Classical Heisenberg spins on the rectangular lattice, with J₁, J₂, J₄ and J₅

The infinite rectangular lattice consists of the integer points (x, y), with metric R² = x² + 2y². Each site has a classical unit vector S in three dimensions, and H = Σ J Sᵢ·Sⱼ, counting each pair once, with couplings labelled by symmetry class.

class | R² | example | pairs per site
1 | 1 | (0,0) to (1,0) | 1
2 | 2 | (0,0) to (0,1) | 1
4 | 4 | (0,0) to (2,0) | 1
5 | 6 | (0,0) to (2,1) | 2

Bound the ground-state energy per site, E₀, for (J₁, J₂, J₄, J₅) = (−6, 2, 1, 1), (8, −3, 2, 1), (2, −1, 1, 1) and (6, 2, 1, −1).

Upper bounds given as decimals are rounded up. Gaps come from the printed bounds.

The Luttinger–Tisza method relaxes |S| = 1 on every site to ⟨|S|²⟩ = 1 on average. The energy is then a quadratic form in Fourier modes, so E₀ ≥ min λ(k), where λ is Λ = ½ Σ J e^(ik·r), summed over the separations r. Here k·r = ux + vy.
Λ = J₁ cos u + J₂ cos v + J₄ cos 2u + 2J₅ cos 2u cos v

Symmetric points of the zone give:
k₁ = (0°, 0°): J₁ + J₂ + J₄ + 2J₅
k₂ = (180°, 0°): J₂ + J₄ + 2J₅ − J₁
k₃ = (0°, 180°): J₁ − J₂ + J₄ − 2J₅
k₄ = (180°, 180°): J₄ − J₁ − J₂ − 2J₅

For (−6, 2, 1, 1), in terms of each class's mean C = ⟨Sᵢ·Sⱼ⟩, the energy per site is E = −6C₁ + 2C₂ + C₄ + 2C₅ ≥ −11. A squared sum of the spins a, b, c, … of a cluster is never negative, and averaging it over the cluster's symmetry images constrains these means. Brackets give the classes of its pairs.
On the right triangle a (0,0), b (2,0), c (0,1) [ac in class 2; ab in 4; bc in 5], ⟨|a + b + 2c|²⟩ = 6 + 4C₂ + 2C₄ + 4C₅, so L₁ = 3 + 2C₂ + C₄ + 2C₅ ≥ 0. So E + 9 = L₁ + 6(1 − C₁) ≥ 0.
In floating point, λ = −1, 11, −9, 3 at the symmetric points. The least found is −9, at k₃.
Collinear spins at azimuth k·r on the site at r, with k = (0°, 180°), all at polar angle 90° (as whenever none is given), have C = (1, −1, 1, −1) and E = −9. So E₀ = −9. Relative to the size of the upper bound, the gaps were 22% (bonds) and 0 (squares). The lower bound used only ⟨|S|²⟩ = 1, so it holds for every mode. The uniform mode has eigenvalue −1, so at magnetization M, E ≥ −9 + 8M², and a field h ≥ 16, which adds −hM, saturates the spins.

For (8, −3, 2, 1), E = 8C₁ − 3C₂ + 2C₄ + 2C₅ ≥ −15.
On the straight row a (0,0), b (1,0), c (2,0) [ab, bc in 1; ac in 4], L₂ = ⟨|a + b + c|²⟩ = 3 + 4C₁ + 2C₄ ≥ 0.
On the rectangle a (0,0), b (2,0), c (0,1), d (2,1) [ac, bd in 2; ab, cd in 4; ad, bc in 5], ⟨|a − b − c + d|²⟩ = 4 − 4C₂ − 4C₄ + 4C₅, so L₃ = 1 − C₂ − C₄ + C₅ ≥ 0. So E + 9 = 2L₂ + 2L₃ + (1 − C₂) ≥ 0.
Here λ = 9, −7, 11, −5 at the symmetric points. A numerical search suggests the line k = (q, 0). Along it, with t = cos q, λ = 8t² + 8t − 7, which is least at t = −1/2, where it is −9. The least found is −9, at k = (120°, 0°).
Coplanar spins with k = (120°, 0°) have C = (−1/2, 1, −1/2, −1/2) and E = −9. So E₀ = −9. The gaps were 67% (bonds) and 0 (squares).

For (2, −1, 1, 1), E = 2C₁ − C₂ + C₄ + 2C₅ ≥ −6.
On a (0,0), b (1,0), c (2,0), d (0,1), e (2,1) [ab, bc in 1; ad, ce in 2; bd, be in a further class 3, with R² = 3; ac, de in 4; ae, cd in 5], ⟨|2a + b + 2c + d + e|²⟩ = 11 + 8C₁ + 8C₂ + 10C₄ + 8C₅ + 4C₃ ≥ 0. On a (0,0), b (1,0), c (2,0), d (0,1), e (1,1), f (2,1) [ab, bc, de, ef in 1; ad, be, cf in 2; ae, bd, bf, ce in 3; ac, df in 4; af, cd in 5], ⟨|a + 2b + c − d − 2e − f|²⟩ = 12 + 16C₁ − 12C₂ + 4C₄ − 4C₅ − 16C₃, so 3 + 4C₁ − 3C₂ + C₄ − C₅ − 4C₃ ≥ 0. Adding these two cancels C₃ and leaves L₄ = 14 + 12C₁ + 5C₂ + 11C₄ + 7C₅ ≥ 0. So E + 25/6 = (5/6)L₃ + (1/6)L₄ + (1 − C₂) ≥ 0.
Here λ = 4, 0, 2, −2 at the symmetric points. A numerical search suggests the line k = (q, 0). Along it, with t = cos q, λ = 6t² + 2t − 4, which is least at t = −1/6, where it is −25/6. The least found is −25/6, at k = (99.6°, 0°).
Coplanar spins with k = (99.6°, 0°) have C = (−0.16677, 1, −0.94438, −0.94438) and E ≤ −4.1666. So −25/6 ≤ E₀ ≤ −4.1666. The gaps were 44% (bonds) and 0.0016% (squares, at the level of rounding).

For (6, 2, 1, −1), E = 6C₁ + 2C₂ + C₄ − 2C₅ ≥ −11.
On the sites of L₃, ⟨|a − b + c − d|²⟩ = 4 + 4C₂ − 4C₄ − 4C₅, so L₅ = 1 + C₂ − C₄ − C₅ ≥ 0. So E + 13/2 = (3/2)L₂ + 2L₅ ≥ 0.
Here λ = 7, −5, 7, −5 at the symmetric points. A numerical search suggests the line k = (q, 180°). Along it, with t = cos q, λ = 6t² + 6t − 5, which is least at t = −1/2, where it is −13/2. The least found is −13/2, at k = (120°, 180°).
Coplanar spins with k = (120°, 180°) have C = (−1/2, −1, −1/2, 1/2) and E = −13/2. So E₀ = −13/2. The gaps were 69% (bonds) and 0 (squares).